Delsarte–Yudin and Cohn–Woo three-point bounds for 9 axes on ℝP³ with the Gaussian core exp(−5r²)

N = 9 undirected axes in ℝ⁴ act as classical particles. Two at an angle θ have the distance r = sin θ. (As unit quaternions they are orientations of a rigid body, and θ is half the rotation angle.) The energy E sums exp(−5r²) over all 36 pairs, and E₀ is its minimum.

Bounds are rounded outwards (lower ones down, upper ones up). The percentages that pairs and triples leave or close come from the printed bounds.

With t = cos²θ, a pair has f(t) = exp(5t − 5). The zonal polynomials of ℝP³ are P₁ = (4t − 1)/3, P₂ = (16t² − 12t + 1)/5, P₃ = (64t³ − 80t² + 24t − 1)/7, P₄ = (256t⁴ − 448t³ + 240t² − 40t + 1)/9, … By the addition theorem, each structure factor S_k = 1 + (2/9) Σ_pairs P_k(t) is a sum of squares. For h = Σ c_k P_k,
E = 40.5 c₀ − 4.5 h(1) + Σ_pairs (f − h) + 4.5 Σ_(k≥1) c_k S_k,
so E₀ ≥ 40.5 c₀ − 4.5 h(1) if h ≤ f and c₁, c₂, … ≥ 0.

Where should h touch f? The uniform moments are ⟨t^j⟩ = 1/4, 1/8, … If S₁ to S_m vanished, a particle's 8 partners would have Σ t^j = 9⟨t^j⟩ − 1 = 5/4, 1/8, … up to j = m. Rule m, the Gauss or Radau quadrature for these sums, puts w partners at each root t of a polynomial. As f's derivatives are nonnegative, its Hermite interpolant there is an h ≤ f. Each has c_k ≥ 0, and proves E₀ ≥ 4.5 Σ w f. The last column is the rule's own 1 + Σ w P_(m+1)(t), which no real configuration can make negative. All entries are calculated from the unrounded t and w.
m | polynomial | t (w) | f(t) | lower bound | S_(m+1)
1 | 32t − 5 | 5/32 (8) | 0.01472 | 0.5298 | 0.23
At m = 2 the rule needs w = −4.5 at t = 0. Rule 1 has S₃ = 2.2, S₄ = 0.16, S₅ = 1.2, S₆ = 1.4, S₇ = 0.43, and nothing negative up to k = 12, so by duality those degrees add nothing.

The tangent at t = 0.15 is, to 5 decimals,
h = 0.01426 + 0.07132(t − 0.15)
= 0.00357 + 0.07132t
= 0.0214 + 0.05349 P₁.
Here f − h = (t − 0.15)² f⁽²⁾(ξ)/2 ≥ 0, h(1) = 0.07489 and E₀ ≥ 0.529.

Rule 1 needs equiangular axes with Σ_z (x·z)(z·y) = (9/4) x·y. Among the 7 triangles on a pair, positive minus negative products of cosines would number (1/4)/√t = 0.6325, so 3.816 would be positive, which isn't an integer. About one particle, each of its partners would see others at azimuthal cosines 0.283 (×3.816), −0.654 (×3.184), so (from the unrounded values) their structure factors on S² would start 0, 0, 0.49, 0.03, 3.21, 1.44, −0.79, first negative at k = 7.

For three distinct particles x, y, z let u = x·y, v = x·z, p = y·z − uv and q = (1 − u²)(1 − v²). The zonal polynomials of the azimuths about x become Q₀ = 1, Q₁ = p, Q₂ = (3p² − q)/2, Q₃ = (5p³ − 3pq)/2, Q₄ = (35p⁴ − 30p²q + 3q²)/8, Q₅ = (63p⁵ − 70p³q + 15pq²)/8, … Averaged over triples, for i, j of the parity of k, M_k[i, j] = 7⟨u^i v^j Q_k⟩ + ⟨u^(i+j) (1 − u²)^k⟩ is positive semidefinite, by the same addition theorem, and the Gram determinant requires q ≥ p². A semidefinite program adds this up to total degree D, and interval arithmetic verifies its bound.
D | moments | nearest shells t (w) with w > 0.06, uncertified | lower bound | seconds
8 | 14 | 0.16 (8) | no gain | 0.1
12 | 33 | 0.16 (8) | no gain | 0.2
16 | 63 | 0 (0.6), 0.17 (7.4) | 0.5410 | 2.2
20 | 107 | 0 (0.6), 0.17 (7.4) | no gain | 6.2

The best of 1000 numerical descents has, numerically, 2 kinds of site (6 + 3). Its pairs lie at t = 0.073 (×3), 0.076 (×6), 0.131 (×3), 0.173 (×6), 0.198 (×12), 0.207 (×6), where f = 0.009709, 0.009829, 0.01296, 0.01601, 0.01818, 0.01896 (at the unrounded t). Its verified energy gives 0.5410 ≤ E₀ ≤ 0.5550. Pairs alone leave 4.5% of the upper bound. Triples close 0% of that at D = 8, 0% at D = 12, 44.4% at D = 16 and 44.4% at D = 20, leaving 2.5%.

At D = 16 the gain over pairs (uncertified) falls to 61% without M₁ and 84% without M₂. It stays above 95% without any one of q ≥ p², M₀, M₃, M₄ and M₅. These tests don't cover the other constraints. S₁ to S₃ are 0.0024, 0.27, 2.1 in the relaxed optimum and 0.030, 0.26, 2.0 in the trial. On the trial, the certificate's slack comes from M₂ (36%), M₁ (32%), penalized triangles (16%), pairs off the contacts (9%), M₇ (7%) and smaller terms (under 1%). No pair's slack can exceed the gap, so interval bounds on it show that a ground state has every r in [0, 0.08] or [0.48, 1].